Lowest level of a polyomino of 19 squares with free, repulsive and attractive walls

· A · B · ·
C D · E F ·
G H I J K L
M N O P Q R
· S · · · ·

In the union of these 19 unit squares, a particle has the energy ∫|∇ψ|² + ∮αψ², so that ∂ψ/∂n + αψ = 0 on the boundary. Here α = −1 along the top of A; α = 2 along the bottom of M and the top of I; and α = 0 (free, or Neumann) on every other wall. Bound the lowest eigenvalue λ, in the continuum, and decide its sign. How does λ respond to a change of one wall?

Bounds are rounded outwards (lower ones down, upper ones up). Gaps come from the printed numbers.

A constant ψ gives λ ≤ (2×2 − 1×1)/19 = 3/19. Along a straight run of squares, the energy per unit probability is at least the lowest level of an interval with the same length and end coefficients.

direction | runs | length | α at the ends | level ≥
along x | A, B, S | 1 | 0, 0 | 0
along x | CD, EF | 2 | 0, 0 | 0
along x | GHIJKL, MNOPQR | 6 | 0, 0 | 0
along y | ADHNS | 5 | −1, 0 | −1.001
along y | BEJP | 4 | 0, 0 | 0
along y | CGM | 3 | 0, 2 | 0.202
along y | FKQ | 3 | 0, 0 | 0
along y | IO | 2 | 0, 2 | 0.399
along y | LR | 2 | 0, 0 | 0

No square's two runs are cheaper than A's, so slicing gives λ ≥ −1.001.

From above, try a piecewise bilinear ψ with these corner values:

 · 20 20  0  0  ·  ·
 2  5  7  0  0  0  ·
 2  2  1  0  0  0  0
 1  1  0  0  0  0  0
 0  0  0  0  0  0  0
 ·  0  0  ·  ·  ·  ·

Summed over A to S, ∫|∇ψ|² = (1186 + 0 + 36 + 132 + 0 + 0 + 6 + 12 + 4 + 0 + 0 + 0 + 6 + 4 + 0 + 0 + 0 + 0 + 0)/6 = 231 and ∫ψ² = (6676 + 0 + 288 + 570 + 0 + 0 + 84 + 42 + 4 + 0 + 0 + 0 + 12 + 4 + 0 + 0 + 0 + 0 + 0)/36 = 640/3. The integral of ψ² is 400 where α = −1 and 1/3 where α = 2. So λ ≤ −101/128 ≤ −0.7890.

Hersch's method gives each shared edge its own number p, and adds p∫ψ² over that edge to the energy on one side and −p∫ψ² on the other, which changes nothing in total. Each square then separates into intervals with these Robin coefficients at their ends (α at walls), and λ is at least the lowest square's level. The table gives each interval's two coefficients and its ground state, with rounded constants and coordinates measured within the square, and adds up the exact levels, each rounded down.

square | x ends: ground state | y ends: ground state | level ≥
A | (0, 0): 1 | (1.31, −1): sinh(0.955y + 0.93) | −0.912
B | (0, 0): 1 | (−0.7, 0): cosh(0.948(1−y)) | −0.898
C | (0, −1.06): cosh(1.25x) | (0.87, 0): cos(0.817(1−y)) | −1.562 + 0.667 = −0.895
D | (1.06, 0): cos(0.879(1−x)) | (1.47, −1.31): sinh(1.30y + 1.4) | 0.772 − 1.685 = −0.913
E | (0, 0.54): cos(0.675x) | (−1.11, 0.7): cosh(1.17(1−y) + 0.69) | 0.455 − 1.358 = −0.903
F | (−0.54, 0): cosh(0.808(1−x)) | (−0.23, 0): cosh(0.499(1−y)) | −0.653 − 0.249 = −0.902
G | (0, −0.22): cosh(0.487x) | (1.11, −0.87): sinh(0.821y + 0.95) | −0.238 − 0.675 = −0.913
H | (0.22, 1.74): cos(1.17x − 0.19) | (0.95, −1.47): cosh(1.50y + 0.74) | 1.360 − 2.260 = −0.900
I | (−1.74, 1.18): cosh(1.76(1−x) + 0.81) | (0.92, 2): cos(1.49y − 0.55) | −3.100 + 2.208 = −0.892
J | (−1.18, 0.87): cosh(1.21(1−x) + 0.90) | (−0.17, 1.11): cos(0.753y + 0.22) | −1.476 + 0.566 = −0.910
K | (−0.87, 0.65): cosh(0.919(1−x) + 0.88) | (−0.24, 0.23): cosh(0.256(1−y) + 1.5) | −0.845 − 0.066 = −0.911
L | (−0.65, 0): cosh(0.905(1−x)) | (−0.09, 0): cosh(0.305(1−y)) | −0.819 − 0.093 = −0.912
M | (0, 0.14): cos(0.366x) | (2, −1.11): sinh(1.02y + 0.56) | 0.133 − 1.041 = −0.908
N | (−0.14, 0.27): cos(0.297x + 0.44) | (0.7, −0.95): cosh(0.996y + 0.87) | 0.088 − 0.993 = −0.905
O | (−0.27, 1.03): sin(0.618(1−x) + 0.54) | (0, −0.92): cosh(1.13y) | 0.382 − 1.284 = −0.902
P | (−1.03, 1.02): cosh(1.03(1−x) + 2.6) | (0, 0.17): cos(0.401y) | −1.064 + 0.160 = −0.904
Q | (−1.02, 0.76): cosh(1.06(1−x) + 0.90) | (0, 0.24): cos(0.471y) | −1.127 + 0.221 = −0.906
R | (−0.76, 0): cosh(0.999(1−x)) | (0, 0.09): cos(0.296y) | −0.998 + 0.087 = −0.911
S | (0, 0): 1 | (0, −0.7): cosh(0.948y) | −0.898

Hence λ ≥ −0.913, set by D and G. Subdividing tightens this. Each row below uses the optimal p on its grid for the lower bound, and Rayleigh–Ritz with piecewise biquadratic functions for the upper one. The best trial state's kinetic energy is 1.22. Graded parts grow as 1:3:5:… from both ends.

parts per side | numbers p | functions | lower | upper | gap/kinetic energy | time
1 | 25 | 103 | −0.911 | −0.881 | 2.5% | 10 ms
2 equal | 126 | 357 | −0.901 | −0.887 | 1.1% | 20 ms
4 graded | 556 | 1321 | −0.8934 | −0.8896 | 0.31% | 70 ms
8 graded | 2328 | 5073 | −0.89112 | −0.89012 | 0.082% | 0.3 s
16 graded | 9520 | 19873 | −0.89046 | −0.89020 | 0.021% | 1.4 s

The attraction pulls λ below zero, which the bilinear trial state is the first to prove.

With a single wall changed, the same two methods give these enclosures of λ, for seven of the 18 walls.

wall | α | lower | upper
top of A | −1 → 0 | 0.08053 | 0.08078
bottom of M | 2 → 0 | −0.8912 | −0.8907
top of I | 2 → 0 | −0.8935 | −0.8930
right of F | 0 → ∞ | −0.8907 | −0.8901
bottom of OPQR | 0 → ∞ | −0.8904 | −0.8898
top of C | 0 → ∞ | −0.768 | −0.748
right of S | 0 → ∞ | −0.8905 | −0.8899